Sum-rule bounds on the polarizability of HCBr

HCBr lies in the yz plane, with z pointing from C to Br and H on the +y side. It has C–H = 1.12 Å, C–Br = 1.87 Å and ∠HCBr = 101°. Ĥ is the Coulomb Hamiltonian of 8 electrons (34 more are frozen) in 8 orbitals: 14a′² 15a′² 5a″² 16a′² of Hartree–Fock (RHF) in aug-cc-pVDZ, and the 4 virtual combinations spanning their coupled response to an electric field along y. Its rounded integrals define a finite-basis problem, not the continuum one. Energies are in Eh, with totals counted from E(RHF) = −2610.712 Eh. The Fock levels are 14a′ −0.571 (43% on C), 15a′ −0.477 (64% on Br), 5a″ −0.461 (91% on Br), 16a′ −0.380 (49% on Br), v₁ 0.198, v₂ 0.283, v₃ 0.329 and v₄ 0.354. Percentages are uncertified weights of orbitals on atoms and, below, of vectors in excitations i → a of the RHF determinant (only the largest are listed).

ψ is the lowest of 924 ¹A′ states (in Cs). An excited state n, at ω above it, has strength s = |⟨n|Y|ψ⟩|², where Y sums the electrons' coordinates. Bound α_yy = 2Σs/ω in atomic units, from the sums m_k = Σsωᵏ, which are expectation values in ψ, and a sharp floor under ω. Bounds are rounded outwards. Widths are taken from the printed bounds; other table entries, intermediate steps and diagnostics use unrounded values.

Y takes ψ into 923 excited ¹A′ states, as 21% 14a′ → v₁, 20% 5a″ → v₄ and 17% 16a′ → v₃. The lowest (94% 16a′ → v₁) has ω ≥ Δ = 0.333. Both ψ and Δ come from an untimed diagonalization, and are then verified. The sums are m₀ = 7.43123, m₁ = 4.22506, m₂ = 2.45268 and m₃ = 1.45307. Putting every ω at Δ gives Unsöld's α_yy ≤ 2m₀/Δ = 14.862/0.333 ≈ 44.7. The mean is a₁ = m₁/m₀ = 0.56855, so by convexity α_yy ≥ 14.862/0.56855 ≈ 26.14. With the variance b₁² = m₂/m₀ − a₁² ≈ 0.00680, the worst case is a 2×2 matrix with elements a₁, b₁ and a* that has one level at Δ. That needs a* = 0.333 + 0.00680/(0.56855 − 0.333) ≈ 0.362, so α_yy ≤ 14.862/(0.56855 − 0.00680/0.3618) ≈ 27.04. From m₃ the true element is a₂ ≈ 0.5916, and 14.862/(0.56855 − 0.00680/0.5916) ≈ 26.67 is a lower bound again. In general the sums through m_2k fix k Lanczos steps, and α_yy = 2m₀/(a₁ − b₁²/(a₂ − b₂²/…)). As the derivatives of 1/ω alternate in sign, this is too low when cut off after a_k (Gauss), and too high when closed by the a* that puts a pole at Δ (Radau):
k | a_k | b_k | a* | α_yy ≥ | ≤ | width/middle
1 | 0.5686 | 0.08244 | 0.3618 | 26.14 | 27.04 | 3.4%
2 | 0.5916 | 0.2800 | 0.6742 | 26.67 | 26.82 | 0.56%
3 | 1.364 | 0.4308 | 0.6020 | 26.739 | 26.759 | 0.075%
4 | 1.395 | 0.5165 | 0.6693 | 26.7463 | 26.7498 | 0.013%

The 4 steps take 4 ms. At k = 2, Gauss puts the rounded strengths 4.231 at 0.497 and 3.200 at 0.663, and Radau 0.507 at 0.333, 6.752 at 0.577 and 0.173 at 0.924. The uncertified spectrum's main lines are 1.10 at 0.423 (54% 16a′ → v₂), 0.796 at 0.491 (80% 16a′ → v₃) and 3.04 at 0.606 (41% 15a′ → v₃). Radau's pole at Δ gives 11% of its bound, but the real level only 0.75% of α_yy. The upper side has 49% of the unrounded slack. The oscillator strengths sum to 2m₁ = 8.45, against 8 active electrons, and Kirkwood's continuum formula 4m₀²/8 = 27.61 is no lower bound here: it exceeds the upper one.

For comparison, coupled Hartree–Fock with all electrons and all of aug-cc-pVDZ gives α_yy = 28.0 (uncertified). At a frequency ν < 0.333, 2/ω becomes 1/(ω − ν) + 1/(ω + ν). At k = 4, the ν² coefficient of α_yy lies in [93.68, 94.04], and α_yy(ν) in:
ν | k = 1 | k = 2 | k = 4
0.1 | [26.9, 28.2] | [27.62, 27.85] | [27.7215, 27.7298]
0.2 | [29.8, 32.6] | [30.93, 31.75] | [31.207, 31.265]
0.3 | [36.2, 55.5] | [38.9, 48.7] | [40.2, 41.8]

Changing C–Br from 1.87 Å, with new orbitals:
C–Br | Δ | m₀ | a₁ | b₁ | α_yy at k = 1 | at k = 4
1.60 Å | 0.294 | 7.158 | 0.5684 | 0.0953 | [25.1, 26.5] | [25.9900, 25.9950]
2.20 Å | 0.363 | 7.684 | 0.5619 | 0.0833 | [27.35, 28.23] | [28.0292, 28.0315]
2.50 Å | 0.369 | 7.808 | 0.5478 | 0.0841 | [28.50, 29.44] | [29.2823, 29.2846]
3.00 Å | 0.345 | 7.808 | 0.5174 | 0.0912 | [30.1, 31.5] | [31.2877, 31.2919]

So α_yy rises at each step from 1.60 Å to 3.00 Å.